Three lower bounds compared for a quadratic-plus-quartic potential on the line

(a) A particle on the line has H = −d²/dx² + V with V = x⁴/20 + x²/4 (ħ²/2m = 1). E₀ is its lowest energy. Bound E₀ by a solvable potential, by a factorization and by Temple's inequality.
(b) As in (a), with V = 2x⁴ + x²/4.

Bounds are rounded outwards (lower ones down, upper ones up). Gaps, percentages and ratios of misses come from the rounded numbers as printed.

(a) The ground state has no node, so work among even states. By symmetry all formulas are written for x > 0.

The harmonic potential V₀ = 9x²/25 has levels eₙ = (3/5)(4n + 1). Since
  V − V₀ + 1/16 = x⁴/20 − 11x²/100 + 1/16 = (1/20)(x² − 11/10)² + 1/500 ≥ 0
min–max gives E₀ ≥ 3/5 − 1/16 = 43/80.

For real W(x), integrating ‖ψ′ + Wψ‖² by parts gives H = A†A + U, with A = d/dx + W and U = V + W′ − W² (W(0) = 0 leaves no boundary term). As A†A ≥ 0, E₀ ≥ inf U, and a number lies under U if the difference can be written with no negative term. With W = bx² + ax, U = (1/20 − b²)x⁴ − 2abx³ + (1/4 − a²)x² + 2bx + a, and inf U is largest near a = 0.576 and b = 0.0491. For W = x²/20 + 29x/50,
  W′ = x/10 + 29/50 and W² = x⁴/400 + 29x³/500 + 841x²/2500
  U = 19x⁴/400 − 29x³/500 − 54x²/625 + x/10 + 29/50
  U − 57/100 = x(x − 4/3)²(19x/400 + 103/1500) + (23/1875)(x − 745/828)² + 31/447120 ≥ 0
so E₀ ≥ 57/100 = 0.57.

Let E₁ be the next level in this sector. The harmonic potential V₀ = 4x²/9 has levels eₙ = (2/3)(4n + 1). Since
  V − V₀ + 1/5 = x⁴/20 − 7x²/36 + 1/5 = (1/20)(x² − 2)² + x²/180 ≥ 0
min–max gives E₁ ≥ 10/3 − 1/5 = 47/15 > 3. If E₁ ≥ ρ, then (H − E₀)(H − ρ) ≥ 0, so a state of mean energy η < ρ and variance σ² gives Temple's bounds η − σ²/(ρ − η) ≤ E₀ ≤ η.

For ψ = φ = e^(−x²/3), (H − 2/3)ψ = (x⁴/20 − 7x²/36)φ. Averaging over the normalized φ², ⟨xⁿ⁺²⟩/⟨xⁿ⟩ = 3(n + 1)/4, so ⟨x²⟩ = 3/4, ⟨x⁴⟩ = 27/16, ⟨x⁶⟩ = 405/64 and ⟨x⁸⟩ = 8505/256. Then
  (ψ, (H − 2/3)ψ) = ⟨x⁴/20 − 7x²/36⟩ = 27/320 − 7/48 = −59/960
  ‖(H − 2/3)ψ‖² = ⟨x⁸/400 − 7x⁶/360 + 49x⁴/1296⟩ = 1701/20480 − 63/512 + 49/768 = 1463/61440
so η = 2/3 − 59/960 = 581/960 and σ² = 1463/61440 − (59/960)² = 577/28800. Thus E₀ ≥ 581/960 − (577/28800)/(3 − 581/960) > 0.5968.

So 0.5968 ≤ E₀ ≤ 0.6053, a gap of 1.4% of the zero-point energy. Numerically (uncertified) E₀ ≈ 0.60241. On the same scale the lower bounds 0.5375, 0.5700 and 0.5968 miss it by 11%, 5.4% and 0.93%, and the upper by 0.48%. Here Temple's inequality comes 0.03241/0.00561 ≈ 5.8 times closer than the factorization.

(b) The harmonic potential V₀ = 9x²/4 has levels eₙ = (3/2)(4n + 1). Since
  V − V₀ + 1/2 = 2x⁴ − 2x² + 1/2 = 2(x² − 1/2)² ≥ 0
min–max gives E₀ ≥ 3/2 − 1/2 = 1.

With W = bx² + ax, U = (2 − b²)x⁴ − 2abx³ + (1/4 − a²)x² + 2bx + a, and inf U is largest near a = 1.27 and b = 0.476. For W = x²/2 + 5x/4,
  W′ = x + 5/4 and W² = x⁴/4 + 5x³/4 + 25x²/16
  U = 7x⁴/4 − 5x³/4 − 21x²/16 + x + 5/4
  U − 5/4 = 7x⁴/4 − 5x³/4 − 21x²/16 + x = x(x − 3/4)²(7x/4 + 919/832) + (225/832)x(x − 71/60)² ≥ 0
so E₀ ≥ 5/4 = 1.25.

The harmonic potential V₀ = 4x² has levels eₙ = 2(4n + 1). Since
  V − V₀ + 9/5 = 2x⁴ − 15x²/4 + 9/5 = 2(x² − 15/16)² + 27/640 ≥ 0
min–max gives E₁ ≥ 10 − 9/5 = 41/5.

For ψ = φ = e^(−x²), (H − 2)ψ = (2x⁴ − 15x²/4)φ. Averaging over the normalized φ², ⟨xⁿ⁺²⟩/⟨xⁿ⟩ = (n + 1)/4, so ⟨x²⟩ = 1/4, ⟨x⁴⟩ = 3/16, ⟨x⁶⟩ = 15/64 and ⟨x⁸⟩ = 105/256. Then
  (ψ, (H − 2)ψ) = ⟨2x⁴ − 15x²/4⟩ = 3/8 − 15/16 = −9/16
  ‖(H − 2)ψ‖² = ⟨4x⁸ − 15x⁶ + 225x⁴/16⟩ = 105/64 − 225/64 + 675/256 = 195/256
so η = 2 − 9/16 = 23/16 and σ² = 195/256 − (9/16)² = 57/128. Thus E₀ ≥ 23/16 − (57/128)/(41/5 − 23/16) = 11873/8656 > 1.371.

So 1.371 ≤ E₀ ≤ 1.438, a gap of 4.8% of the zero-point energy. Numerically (uncertified) E₀ ≈ 1.4068. On the same scale the lower bounds 1.000, 1.250 and 1.371 miss it by 29%, 11% and 2.5%, and the upper by 2.2%. Here Temple's inequality comes 0.1568/0.0358 ≈ 4.4 times closer than the factorization.